Anisotropic two-photon Rabi model with a Stark term and a Kerr term: which of two sectors lies lower

A doublet (σz = ±1, σ₊ = σ₋† = |↑⟩⟨↓|) couples to an untruncated oscillator a. In units of a's quantum,
H = a†a + σz + 0.25σz a†a + 0.05a†²a² + 0.25(a²σ₊ + a†²σ₋) + 0.4(a†²σ₊ + a²σ₋).
E₁ is the lowest energy among the states that H connects to |0,↓⟩ (no quanta), and E₂ the same for |1,↓⟩. Enclose E₂ − E₁.

Bounds are rounded outwards (lower ones down, upper ones up), and pivots are rounded down. Gaps come from the printed numbers.

First sector. a²σ₊ annihilates |0,↓⟩, and a†²σ₊ and a†²σ₋ alternately generate |0,↓⟩, |2,↑⟩, |4,↓⟩, |6,↑⟩, |8,↓⟩, …. In this chain d(n) = ⟨n|H|n⟩ and β(n) = ⟨n−1|H|n⟩², counting sites from 0.
|4j,↓⟩: d(2j) = 4j − 1 − 0.25(4j) + 0.05(4j)(4j−1) = 0.8j² + 2.8j − 1, β(2j) = 0.0625(4j)(4j−1).
|4j+2,↑⟩: d(2j+1) = (4j+2) + 1 + 0.25(4j+2) + 0.05(4j+2)(4j+1) = 0.8j² + 5.6j + 3.6, β(2j+1) = 0.16(4j+2)(4j+1).
Thus d = −1, 3.6, 2.6, 10, 7.8, 18, 14.6, 27.6, … and β = 0, 0.32, 0.75, 4.8, 3.5, 14.4, 8.25, 29.12, ….

Second sector. a²σ₊ annihilates |1,↓⟩, and a†²σ₊ and a†²σ₋ alternately generate |1,↓⟩, |3,↑⟩, |5,↓⟩, |7,↑⟩, |9,↓⟩, ….
|4j+1,↓⟩: d(2j) = (4j+1) − 1 − 0.25(4j+1) + 0.05(4j+1)(4j) = 0.8j² + 3.2j − 0.25, β(2j) = 0.0625(4j+1)(4j).
|4j+3,↑⟩: d(2j+1) = (4j+3) + 1 + 0.25(4j+3) + 0.05(4j+3)(4j+2) = 0.8j² + 6j + 5.05, β(2j+1) = 0.16(4j+3)(4j+2).
Thus d = −0.25, 5.05, 3.75, 11.85, 9.35, 20.25, 16.55, 30.25, … and β = 0, 0.96, 1.25, 6.72, 4.5, 17.6, 9.75, 33.6, ….

In the first sector, ψ = (100, −13, 3, −1) has Σψ² = 10179 and Σdψ² = −10000 + 608.4 + 23.4 + 10 = −9358.2, and the links subtract 2(1300√0.32 + 39√0.75 + 3√4.8) ≥ 1551, so ⟨H⟩ ≤ (−9358.2 − 1551)/10179 ≤ −1.071. For any weight q > 0, a link can lower the energy by at most qψ(n)² + (β/q)ψ(n−1)², by a completed square. So H ≥ diag R, with R(n) = d(n) − q(n) − β(n+1)/q(n+1) and q(0) = 0. In the second sector, q(2j) = 0.625(4j+1) and q(2j+1) = 1.6(4j+3) give, for n ≥ 1,
R(2j) = 0.8j² + 3.2j − 0.25 − 0.625(4j+1) − 0.1(4j+2) = 0.8j² + 0.3j − 1.075,
R(2j+1) = 0.8j² + 6j + 5.05 − 1.6(4j+3) − 0.1(4j+4) = 0.8j² − 0.8j − 0.15.
Beyond site 3, R(n) ≥ R(5) = 1.45 ≥ x = −0.438, so there the pivots of H − x, eliminated inwards by p(n) = d(n) − x − β(n+1)/p(n+1), are at least q(n). From q(4) = 5.625, rounding down:
p(3): 12.288 − 4.5/5.625 → 11.488
p(2): 4.188 − 6.72/11.488 → 3.603
p(1): 5.488 − 1.25/3.603 → 5.141
p(0): 0.188 − 0.96/5.141 → 0.001
All are positive, so E₂ ≥ −0.438 > −1.071 ≥ E₁.

Conversely, for E₂, ψ = (50, −10, 3, −1) has Σψ² = 2610 and Σdψ² = −625 + 505 + 33.75 + 11.85 = −74.4, and the links subtract 2(500√0.96 + 30√1.25 + 3√6.72) ≥ 1062.4, so ⟨H⟩ ≤ (−74.4 − 1062.4)/2610 ≤ −0.435. For E₁, q(2j) = 0.625(4j) and q(2j+1) = 1.6(4j+2) give
R(2j) = 0.8j² + 2.8j − 1 − 0.625(4j) − 0.1(4j+1) = 0.8j² − 0.1j − 1.1,
R(2j+1) = 0.8j² + 5.6j + 3.6 − 1.6(4j+2) − 0.1(4j+3) = 0.8j² − 1.2j + 0.1.
Beyond site 3, R(n) ≥ R(5) = 0.9 ≥ x = −1.074, and from q(4) = 5:
p(3): 11.074 − 3.5/5 → 10.374
p(2): 3.674 − 4.8/10.374 → 3.211
p(1): 4.674 − 0.75/3.211 → 4.44
p(0): 0.074 − 0.32/4.44 → 0.001
Hence 0.633 ≤ E₂ − E₁ ≤ −0.435 + 1.074 = 0.639.

With more digits, and the two gaps' sum relative to the splitting of about 0.635:
last site kept | E₁ | E₂ | both gaps/splitting | decided | time
1 | [−1.0732, −1.0685] | [−0.439, −0.425] | 0.029 | yes | 10 ms
2 | [−1.07215, −1.07163] | [−0.4369, −0.4350] | 0.0038 | yes | 8 ms
3 | [−1.072098, −1.072064] | [−0.43679, −0.43665] | 2.7e-4 | yes | 6 ms
4 | [−1.0720849, −1.0720826] | [−0.4367324, −0.4367239] | 1.7e-5 | yes | 8 ms
So 0.635350 ≤ E₂ − E₁ ≤ 0.635361 from the last row, against 0.75 without the coupling. The last row's upper states have ⟨a†a⟩ ≈ 0.0368 and ⟨σz⟩ ≈ −0.968, against ⟨a†a⟩ ≈ 1.08 and ⟨σz⟩ ≈ −0.930 (uncertified).

With the couplings scaled by λ:
λ | E₂ − E₁
0.25 | [0.743, 0.744]
0.5 | [0.721, 0.722]
0.75 | [0.686, 0.687]
1 | [0.635, 0.636]
1.25 | [0.566, 0.567]
1.5 | [0.477, 0.478]
2 | [0.196, 0.197]